Stretching zero-point energy of bromofluoroacetylene

Consider the 3 bonds of bromofluoroacetylene (SMILES FC#CBr), leaving out all other motion: 1 is C–Br (1.799 Å, a = 1.64 Å⁻¹); 2 is C–C (1.194 Å, a = 1.92 Å⁻¹); 3 is C–F (1.279 Å, a = 2.13 Å⁻¹). With Δrᵢ a bond's extension and aᵢ its Morse parameter, let xᵢ = aᵢΔrᵢ ∈ ℝ, pᵢ = −i∂/∂xᵢ and yᵢ = 1 − exp(−xᵢ). Wilson's kinetic matrix and B3LYP/def2-TZVPP force constants, rounded and without couplings under 0.4%, give symmetric matrices g and f. In cm⁻¹, H = p·gp + y·fy, with

p·gp = 4.353p₁² + 10.36p₂² + 10.4p₃² − 8.847p₁p₂ − 11.49p₂p₃,
y·fy = 40450y₁² + 119300y₂² + 47740y₃² + 4189y₁y₂ + 1553y₁y₃ + 2814y₂y₃.

Bound its lowest eigenvalue E. All claims are about this model, not about experiment.

Bounds, including any figure marked "at least", are rounded outwards (lower ones down, upper ones up); within lower bounds, ε and d·η/2 are rounded up, while the full N is shrunk slightly. The percentages below come from the printed numbers.

Uncoupled, each bond would be a Morse oscillator with energy √(gᵢᵢfᵢᵢ) − gᵢᵢ/4, in all 418.529 + 1109.142 + 702.025 = 2229.696. Since |2gᵢⱼpᵢpⱼ| ≤ ε(gᵢᵢpᵢ² + gⱼⱼpⱼ²) for ε = |gᵢⱼ|/√(gᵢᵢgⱼⱼ), and likewise for f, paying for the cross terms leaves the shares (0.341, −0.213, 0.446) of the gᵢᵢ and (0.951, 0.95, 0.963) of the fᵢᵢ. With a share that is negative, this way of separating the bonds gives no useful bound.

Completing a square with any vector field F(x) gives p·gp ≥ div F − F·g⁻¹F. Take F = N(y − η) for a matrix N with diagonal d, so that div F = Σdᵢ(1 − yᵢ), and put η = f⁻¹d/2. What remains is a quadratic form, and

E ≥ tr N − d·η/2 whenever f − Nᵀg⁻¹N ⪰ 0.

For N = diag(122.7, 418.2, 334.5) that matrix has the pivots 31200, 44700, 17.6, and E ≥ 875.4 − 1.02. The choice N = √(gf) makes the matrix vanish. Its trace is half the sum of the harmonic frequencies 463.5, 1194.2, 2419.6, which before their rounding is at least 2038.64. It has d = (339.30, 1051.44, 647.90) and η = (0.00385, 0.00426, 0.00660), whose unrounded values give d·η/2 ≤ 5.04. A rounded version that passes the test exactly is N = [339.29, −392.31, −66.31; −122.52, 1051.41, −159.62; −54.56, −407.3, 647.89], which gives 2033.56.

From above, take the product of exp(−bᵢ(1 − mᵢ)xᵢ + bᵢyᵢ), with b = (96.4, 107.3, 67.75) and means ⟨y⟩ = m = (0.00482, 0.00449, 0.00717). Its energy is 1111.90 (kinetic) + 1112.01 (variances) + 6.03 (m·fm). Ritz's method multiplies it by polynomials in y. Each distance below is to the best opposite bound, 2033.60 or 2034.00, relative to the anharmonic correction 5.04.

method | bound | distance | time
N diagonal | ≥ 874.38 | 23000% | 20 ms
N on bonds that meet (7 entries) | ≥ 1945.1 | 1760% | 30 ms
N full (9 entries) | ≥ 2033.60 | 7.9% | 3 ms
degree 0 (1 function) | ≤ 2230.0 | 3900% | 20 ms
degree 2 (10 functions) | ≤ 2070.9 | 740% | 20 ms
degree 4 (35 functions) | ≤ 2042.9 | 185% | 20 ms
degree 6 (84 functions) | ≤ 2036.4 | 56% | 20 ms
degree 8 (165 functions) | ≤ 2034.7 | 22% | 30 ms
degree 12 (455 functions) | ≤ 2034.04 | 8.7% | 30 ms
degree 16 (969 functions) | ≤ 2034.00 | 7.9% | 50 ms

So 2033.60 ≤ E ≤ 2034.00 for bromofluoroacetylene, and the uncoupled value is too high by at least 190.

Forcing some entries of N to zero, and maximizing its trace again, shows what the 3 kinds of pair with the largest |NᵢⱼNⱼᵢ| are worth; the loss is the fall in the lower bound. Couplings are relative to the geometric mean of the diagonal, and the correlation of the y's is the Ritz state's.

pairs | bonds | in g | in f | correlation | loss
(2,3) | C–C, C–F | −0.553 | 0.019 | −0.320 | 500
(1,2) | C–Br, C–C | −0.659 | 0.030 | −0.390 | 520
(1,3) | C–Br, C–F | 0 | 0.018 | −0.131 | 88

Gaps and ratios use the printed bounds unless stated. Intermediate decimals and uncertified values are each rounded from full precision. The final lower bound is that of the full N, kept to eight decimals. The rounded N that is printed proves less.